Quantum Max Cut on a graph with 7 vertices and 12 edges

On 7 qubits, hᵢⱼ = (1 − SWAPᵢⱼ)/2 projects on a singlet. Bound the top eigenvalue λ of Σ hᵢⱼ over the 12 edges 1–2, 1–3, 2–3, 2–6, 3–4, 3–5, 3–7, 4–5, 4–6, 5–6, 5–7, 6–7.

Bounds are rounded outwards (lower ones down, upper ones up). Percentages come from the printed bounds, and the share of λ that the matching achieves is rounded down.

Any state's score bounds λ from below. A maximum cut, {1,2,4,5,7} | {3,6}, misses 1–2, 4–5, 5–7, and scores 9/2 as a product state. Singlets on the matching 2–6, 3–7, 4–5 leave 1/4 on the other edges, and score 3 + 9/4 = 5.25.

From above, a star of d edges has Σh ≤ (d+1)/2, so the positive parts of 2⟨h⟩ − 1 form a fractional matching. Its dual, yᵢ + yⱼ ≥ 1 with y = 1/2 on every vertex, gives λ ≤ (12 + 3.5)/2 = 7.75.

Squares of Hermitian operators are nonnegative, and expand by h² = h and {hᵢⱼ, hᵢₖ} = (hᵢⱼ + hᵢₖ − hⱼₖ)/2. Images are under (4 7).
  (4 − 2h₁₂ − h₂₃ − 3h₂₆)² = 16 − 8h₁₂ − 4.5h₂₃ − 10.5h₂₆ − h₁₃ − 3h₁₆ − 1.5h₃₆, weight 6
  (4 − 2(h₁₃ + h₃₄ + h₃₇) − h₂₃)² = 16 − 7(h₁₃ + h₃₄ + h₃₇) − 4h₂₃ − (h₁₂ + h₂₄ + h₂₇) − 2(h₁₄ + h₁₇ + h₄₇), weight 7
  (5 − 3(h₃₄ + h₄₅) − 2h₄₆)² = 25 − 13.5(h₃₄ + h₄₅) − 10h₄₆ − 4.5h₃₅ − 3(h₃₆ + h₅₆), weight 12, 2 images
  (8 − 4(h₂₆ + h₅₆) − 3(h₄₆ + h₆₇))² = 64 − 28(h₂₆ + h₅₆) − 22.5(h₄₆ + h₆₇) − 6(h₂₄ + h₂₇ + h₄₅ + h₅₇) − 8h₂₅ − 4.5h₄₇, weight 9
  (3 − 2(h₁₂ + h₁₃ + h₂₃))² = 9 − 6(h₁₂ + h₁₃ + h₂₃), weight 45
  (3 − 2(h₃₄ + h₃₅ + h₄₅))² = 9 − 6(h₃₄ + h₃₅ + h₄₅), weight 18, 2 images
The weighted sum is ≥ 0, with constant 6×16 + 7×16 + 2×12×25 + 9×64 + 45×9 + 2×18×9 = 2113. Dropping non-edges, each coefficient of −h should reach 324:
  1–2: 6×8 + 7×1 + 45×6 = 325
  1–3: 6×1 + 7×7 + 45×6 = 325
  2–3: 6×4.5 + 7×4 + 45×6 = 325
  2–6: 6×10.5 + 9×28 = 315, short by 9
  3–4, 3–7: 7×7 + 12×13.5 + 18×6 = 319, short by 5 each
  3–5: 2×12×4.5 + 2×18×6 = 324
  4–5, 5–7: 12×13.5 + 9×6 + 18×6 = 324
  4–6, 6–7: 12×10 + 9×22.5 = 322.5, short by 1.5 each
  5–6: 2×12×3 + 9×28 = 324
Since h ≤ 1, λ ≤ (2113 + 22)/324 < 6.5896.

Diagonalization certifies 6.08870 ≤ λ ≤ 6.08871. Measured from the lower end, the stars are 27% off and these squares 8.2%. At level k of a hierarchy, a semidefinite program finds the best sum of squares of degree-k polynomials in Paulis or swaps:
  Pauli level 1 (16 moments): λ ≤ 8.1227, 33% off
  swap level 1 (81 moments): λ ≤ 6.2060, 1.9% off
  Pauli level 2 (81 moments): λ ≤ 6.1382, 0.81% off
  swap level 2 (141 moments, 0.8 s): λ ≤ 6.08871, <0.001% off

Uncertified ⟨h⟩ at swap level 1 (in brackets, the top eigenstate), for one edge of each symmetry class: 0.50 (0.36) on 1–2, 0.42 (0.36) on 1–3, 0.52 (0.64) on 2–3, 0.77 (0.79) on 2–6, 0.63 (0.61) on 3–4, 0.14 (0.07) on 3–5, 0.67 (0.75) on 4–5, 0.53 (0.51) on 4–6, 0.21 (0.12) on 5–6. The relaxation puts 7.576 on the 21 pairs within {1…7}, where a total spin ≥ 1/2 allows (7 − 1)(7 + 3)/8 = 7.5. That constraint alone gives 6.1980, closing 7% of the gap. Summed before rounding, the relaxation puts 4.002 on 3–4, 3–5, 3–7, 4–5, 4–6, 5–6, 5–7, 6–7, whose top eigenvalue is ≈ 4.000. That constraint alone gains almost nothing.

Total spin 7/2 scores 0. For each lower total spin S, the top eigenvalue, and its bound from swap level 1 with ⟨hS²⟩ = S(S+1)⟨h⟩ imposed:
  S = 5/2, irrep [6,1], dimension 7 − 1 = 6: x/2 ≈ 3.279, where x⁴ − 16x³ + 89x² − 200x + 147 = 0; bound 3.279
  S = 3/2, irrep [5,2], dimension 21 − 7 = 14: 5.512; bound 5.512
  S = 1/2, irrep [4,3], dimension 35 − 21 = 14: x/2 ≈ 6.089, where x³ − 29x² + 274x − 842 = 0; bound 6.159
Only S = 1/2 has a bound reaching λ.

By the printed squares alone, the matching achieves 5.25/6.5896 ≥ 79.6% of λ.